Building the Kantorovich potential of three electrons on 8 sites of a triangular lattice

A finite lattice model has three electrons, at most one per site. Along two unit vectors at 60°, the sites are A (3,0), B (2,1), C (3,1), D (2,2), E (3,2), F (1,3), G (2,3), H (0,4):

    A
   B C
    D E
   F G
  H

The softened Coulomb pair energy 200/√(r² + 1) is rounded to w = 141, 100, 89, 71, 63, 53 at squared distances r² = 1, 3, 4, 7, 9, 13. The mean occupations are ρ = A 0.4, B 0.3, C 0.4, D 0.4, E 0.5, F 0.2, G 0.5, H 0.3. A plan is a mixture of configurations (lists of occupied sites) with these means, and V is the least mean repulsion of any plan. No quantum state with these occupations has less.

The pair energies are
    B   C   D   E   F   G   H
A 141 141 100  89  71  71  53
B     141 141 100 100  89  71
C         141 141  89 100  63
D             141 141 141  89
E                 100 141  71
F                     141 141
G                         100

Given any potential u on the sites, call a configuration's repulsion minus its sum of u its net energy. If c is the lowest of the 56 net energies, averaging gives V ≥ c + Σ u_i ρ_i. Start from the Fermi–Amaldi potential, 2/3 of Σ_{j≠i} w_ij ρ_j, rounded: u = A 166, B 203, C 208, D 223, E 193, F 209, G 187, H 145. The lowest is AEF, with c = 260 − 166 − 193 − 209 = −308, so V ≥ −308 + 575 = 267.

If every lowest configuration has at most k electrons in a set S, but ρ(S) > k, raising u on S by δ gains δ(ρ(S) − k), until a fuller configuration ties. Each step scans many sets for an S with a large gain. It lists the configurations that are lowest, then one that ties with them soonest and its present net energy. A site written twice counts double, and is raised by 2δ.
1. S = CDEG has ρ = 1.8 but gets 1 from AEF. CDH has 2 there, at 293 − 208 − 223 − 145 = −283, so δ = 25. Now u = (166, 203, 233, 248, 218, 209, 212, 145), c = −333, V ≥ 287.
2. S = DEG has ρ = 1.4 but gets 1 from AEF, CDH. ADG has 2 there, at 312 − 166 − 248 − 212 = −314, so δ = 19. Now u = (166, 203, 233, 267, 237, 209, 231, 145), c = −352, V ≥ 294.6.
3. S = ABCEGH has ρ = 2.4 but gets 2 from ADG, AEF, CDH. CGH has 3 there, at 263 − 233 − 231 − 145 = −346, so δ = 6. Now u = (172, 209, 239, 267, 243, 209, 237, 151), c = −364, V ≥ 297.
4. S = B has ρ = 0.3 but gets none from ADG, AEF, CDH, CGH. BEF has 1 there, at 300 − 209 − 243 − 209 = −361, so δ = 3. Now u = (172, 212, 239, 267, 243, 209, 237, 151), c = −364, V ≥ 297.9.
5. S = ABC has ρ = 1.1 but gets 1 from ADG, AEF, BEF, BEH, CDH, CGH. BCG has 2 there, at 330 − 212 − 239 − 237 = −358, so δ = 6. Now u = (178, 218, 245, 267, 243, 209, 237, 151), c = −370, V ≥ 298.5.
6. S = CDEEG has ρ = 2.3 but gets 2 from ADG, AEF, BCG, BEF, BEH, CDH, CGH. BEG has 3 there, at 330 − 218 − 243 − 237 = −368, so δ = 2. Now u = (178, 218, 247, 269, 247, 209, 239, 151), c = −374, V ≥ 299.1.
7. S = AABCCDEEGH has ρ = 4.1 but gets at most 4 from ADG, AEF, BCG, BEF, BEG, BEH, CDH, CGH. CEH has 5 there, at 275 − 247 − 247 − 151 = −370, so δ = 4. Now u = (186, 222, 255, 273, 255, 209, 243, 155), c = −390, V ≥ 299.5.

The lowest configurations can now be mixed into ρ, and such a plan attains the bound:
probability | configuration | repulsion | sum of u
0.2 | ADG | 100 + 71 + 141 = 312 | 702
0.2 | AEF | 89 + 71 + 100 = 260 | 650
0.2 | BEG | 100 + 89 + 141 = 330 | 720
0.2 | CDH | 141 + 63 + 89 = 293 | 683
0.1 | BCG | 141 + 89 + 100 = 330 | 720
0.1 | CEH | 141 + 63 + 71 = 275 | 665
Hence V = 0.2·312 + 0.2·260 + 0.2·330 + 0.2·293 + 0.1·330 + 0.1·275 = 299.5, which is 131.86 below the mean field, Σ_{i<j} w_ij ρ_i ρ_j = 431.36. Relative to that 131.86, the gap was 25% initially, 3.7% after step 2, 1.2% after step 4 and 0.30% after step 6.

Since c doesn't depend on ρ, the same u is a tangent bound for every other density:
charge moved | tangent bound | exact | an optimal plan
0.1 from G to E | 299.5 + 0.1·12 = 300.7 | 301.3 | 0.2 AEF + 0.2 BEG + 0.2 CDH + 0.1 ADE + 0.1 ADG + 0.1 BCG + 0.1 CEH
0.2 from H to C | 299.5 + 0.2·100 = 319.5 | 320.9 | 0.3 BCG + 0.2 ADE + 0.2 AEF + 0.2 CDG + 0.1 CEH
0.3 from A to H | 299.5 − 0.3·31 = 290.2 | 292.6 | 0.3 CGH + 0.2 BEF + 0.2 DEH + 0.1 ADG + 0.1 BEG + 0.1 CDH
0.4 from D to B | 299.5 − 0.4·51 = 279.1 | 283.8 | 0.4 BCG + 0.2 AEF + 0.2 BEH + 0.1 ABG + 0.1 AEH